An exciton in one subband of a thick well

The attraction v is the mean of 1/√(r² + z²) over a Gaussian separation z with standard deviation w = 2. In excitonic units the relative motion in the continuum plane has H = −½∇² + V, with V = −v. Enclose E, the lowest level with angular momentum m = 0.

Bounds are rounded outwards (lower ones down, upper ones up), and coefficients so as to lower each tangent and raise the parabola. Gaps and percentages come from the printed numbers.

Near 0, v ≈ 0.3989 ln(4.239/r), and far out v ≈ 1/r − 2/r³. Since V ≥ −1/r, the Coulomb level with no nodes, n = 1/2, gives E ≥ −1²/(2·0.5²) = −2. V is convex in 1/r, so it lies above its tangent at r = 0.82, −0.327 − 0.2929/r. Hence E ≥ −0.327 − 0.2929²/(2·0.5²) ≥ −0.499. V is concave in r², so it lies below the parabola −0.5721 + 0.04537r² that touches at r = 1.8. Its frequency is ω = √0.09074, so E ≤ −0.5721 + ω ≤ −0.2708.

The positive function ψ = (r + 0.93)^(0.7347) exp(−0.879r) has
  Hψ/ψ = V − 0.3863205 + 0.0445/r + 1.0408013/(r + 0.93) + 0.097457955/(r + 0.93)².
Interval arithmetic shows that this exceeds −0.394 everywhere, so by Barta's theorem E does too.
Some values, each from the unrounded v:
r | r·v | V | tangent | parabola | Hψ/ψ
0.05 | 0.0886 | −1.77 | −6.19 | −0.572 | −0.104
0.2 | 0.244 | −1.22 | −1.79 | −0.570 | −0.388
0.4 | 0.380 | −0.951 | −1.06 | −0.565 | −0.389
0.8 | 0.554 | −0.693 | −0.693 | −0.543 | −0.389
1 | 0.614 | −0.614 | −0.620 | −0.527 | −0.391
2 | 0.790 | −0.395 | −0.473 | −0.391 | −0.392
4 | 0.913 | −0.228 | −0.400 | 0.154 | −0.388
8 | 0.972 | −0.122 | −0.364 | 2.33 | −0.385

Temple's E ≥ ⟨H⟩ − variance/(ρ − ⟨H⟩) needs a floor ρ under all but one level of m = 0. The tangent at r = 3.2, with n = 3/2, gives −0.0504 − 0.7199²/(2·1.5²) ≥ −0.1656. That is used as ρ. The trial φ = (1 + r)exp(−r) has Hφ = (1 − 0.5r)exp(−r) + Vφ, so ⟨H⟩ ≈ 0.1667 − 0.5550 = −0.3883, the first term being kinetic, with variance 0.0015813. Subtracting 0.0015813/0.2227 gives E ≥ −0.3955.

Lehmann's and Ritz's bounds from (1 + αr)exp(−αr), with a geometric sequence of α chosen afresh in each row. The moments (uncertified) are Ritz's, and the variance is that of the mixture with the highest Temple bound. Gaps are relative to the binding at the best upper bound.
functions | first α | ratio | ⟨r⟩ | ⟨v⟩ | variance | lower | upper | gap/binding | seconds, given the α
1 | 1 | – | 1.56 | 0.555 | 0.0016 | −0.3955 | −0.3883 | 0.019 | 0.04
2 | 0.88 | 3 | 1.70 | 0.533 | 5.6e-4 | −0.3907 | −0.3883 | 0.0062 | 0.02
3 | 1 | 2 | 1.58 | 0.550 | 2.7e-4 | −0.3898 | −0.3886 | 0.0031 | 0.03
5 | 0.9 | 2 | 1.64 | 0.543 | 4.1e-5 | −0.38908 | −0.38893 | 3.9e-4 | 0.04
8 | 0.9 | 1.5 | 1.63 | 0.544 | 5.2e-6 | −0.388991 | −0.388967 | 6.2e-5 | 0.06
12 | 0.9 | 1.5 | 1.63 | 0.544 | 4.4e-7 | −0.3889692 | −0.3889677 | 3.9e-6 | 0.09
17 | 0.4 | 1.5 | 1.63 | 0.544 | 3.0e-8 | −0.38896801 | −0.38896789 | 3.1e-7 | 0.1

So −0.38896801 ≤ E ≤ −0.38896789. Half of the variance comes from r < 0.091 with one function, and from r < 0.0064 with 17. Relative to the binding energy, the earlier lower bounds fall short of the best upper one by 414% (Coulomb), 28% (tangent) and 1.3% (Barta).

Some low levels:
m, level | tangent | parabola | lower | upper
0, 1 | −0.499 | −0.2708 | −0.38897 | −0.38896
1, 1 | −0.1656 | −0.1077 | −0.15049 | −0.15048
0, 2 | −0.1656 | −0.0532 | −0.11308 | −0.11306
2, 1 | −0.0742 | −0.0532 | −0.07159 | −0.07158
1, 2 | −0.0742 | −0.0306 | −0.06393 | −0.06392
0, 3 | −0.0742 | −0.01985 | −0.05252 | −0.05249
So 2p lies at least 0.0374 below 2s, with which 1/r makes it degenerate. The first two s levels' upper bounds give binding energies in the ratio 3.4, against 9 for 1/r.